Slicing a valley into transverse oscillators

(a) A particle in two dimensions has H = −∇² + V with V = 2x⁴ + (y − x²/2)² (ħ²/2m = 1). E₀ is its lowest energy. Bound E₀ from below by solving for y at fixed x, and from above by a trial state.
(b) As in (a), with V = 2x⁴ + 64(y − x²/2)².

Bounds are rounded outwards (lower ones down, upper ones up). Gaps and percentages come from the rounded numbers as printed.

(a) At fixed x the y oscillator has energy at least 1. So E₀ is at least the lowest level of a particle on the line, for which now V = 2x⁴ + 1. Its ground state is even, so work on x > 0. For real W(x), integrating ‖ψ′ + Wψ‖² by parts gives H = A†A + U, with A = d/dx + W and U = V + W′ − W² (W(0) = 0 leaves no boundary term). As A†A ≥ 0, E₀ ≥ inf U, and a number lies under U if the difference can be written with no negative term.

With W = ax, U = 2x⁴ − a²x² + a + 1, and inf U is largest near a = 1.26. For W = 4x/3,
  W′ = 4/3 and W² = 16x²/9
  U = 2x⁴ − 16x²/9 + 7/3
  U − 157/81 = 2x⁴ − 16x²/9 + 32/81 = 2(x² − 4/9)² ≥ 0
so E₀ ≥ 157/81 > 1.938.

With W = bx² + ax, U = (2 − b²)x⁴ − 2abx³ − a²x² + 2bx + a + 1, and inf U is largest near a = 1.19 and b = 0.500. For W = 2x²/5 + 6x/5,
  W′ = 4x/5 + 6/5 and W² = 4x⁴/25 + 24x³/25 + 36x²/25
  U = 46x⁴/25 − 24x³/25 − 36x²/25 + 4x/5 + 11/5
  U − 343/160 = x(x − 3/4)²(46x/25 + 9/5) + (9/40)(x − 1/2)² + x/80 ≥ 0
so E₀ ≥ 343/160 > 2.143.

Upper bound, in the plane. Under ψ², let x and y − κx²/2 be independent Gaussians with variances α and β, and means 0. The Gaussian has ⟨H⟩ = 1/(4α) + 1/(4β) + ακ²/(4β) + 6α² + β + 3α²(1 − κ)²/4, and α = 1/4, β = 1/2 and κ = 1/4 give E₀ ≤ 1 + 1/2 + 1/128 + 3/8 + 1/2 + 27/1024 = 2467/1024 < 2.410.

So 2.143 ≤ E₀ ≤ 2.410, a gap of 11% of the zero-point energy. Numerically (uncertified) E₀ ≈ 2.3636. On the same scale the lower bounds 1.938 and 2.143 miss it by 18% and 9.3%, and the upper by 2.0%. The problem on the line has its level near 2.3360, so slicing causes 13% of the best lower bound's miss.

(b) At fixed x the y oscillator has energy at least 8. So E₀ is at least the lowest level of a particle on the line, for which now V = 2x⁴ + 8.

With W = ax, U = 2x⁴ − a²x² + a + 8, and inf U is largest near a = 1.26. For W = x,
  W′ = 1 and W² = x²
  U = 2x⁴ − x² + 9
  U − 71/8 = 2x⁴ − x² + 1/8 = 2(x² − 1/4)² ≥ 0
so E₀ ≥ 71/8 > 8.87.

With W = bx² + ax, U = (2 − b²)x⁴ − 2abx³ − a²x² + 2bx + a + 8, and inf U is largest near a = 1.19 and b = 0.500. For W = x²/4 + 5x/4,
  W′ = x/2 + 5/4 and W² = x⁴/16 + 5x³/8 + 25x²/16
  U = 31x⁴/16 − 5x³/8 − 25x²/16 + x/2 + 37/4
  U − 145/16 = 31x⁴/16 − 5x³/8 − 25x²/16 + x/2 + 3/16 = x(x − 2/3)²(31x/16 + 47/24) + (3/16)(x − 1)² + x/216 ≥ 0
so E₀ ≥ 145/16 > 9.06.

Upper bound, in the plane. The Gaussian has ⟨H⟩ = 1/(4α) + 1/(4β) + ακ²/(4β) + 6α² + 64β + 48α²(1 − κ)², and α = 1/5, β = 7/100 and κ = 7/10 give E₀ ≤ 5/4 + 25/7 + 7/20 + 6/25 + 112/25 + 108/625 = 44031/4375 < 10.07.

So 9.06 ≤ E₀ ≤ 10.07, a gap of 10% of the zero-point energy. Numerically (uncertified) E₀ ≈ 9.937. On the same scale the lower bounds 8.87 and 9.06 miss it by 11% and 8.8%, and the upper by 1.3%. The problem on the line has its level near 9.336, so slicing causes 69% of the best lower bound's miss.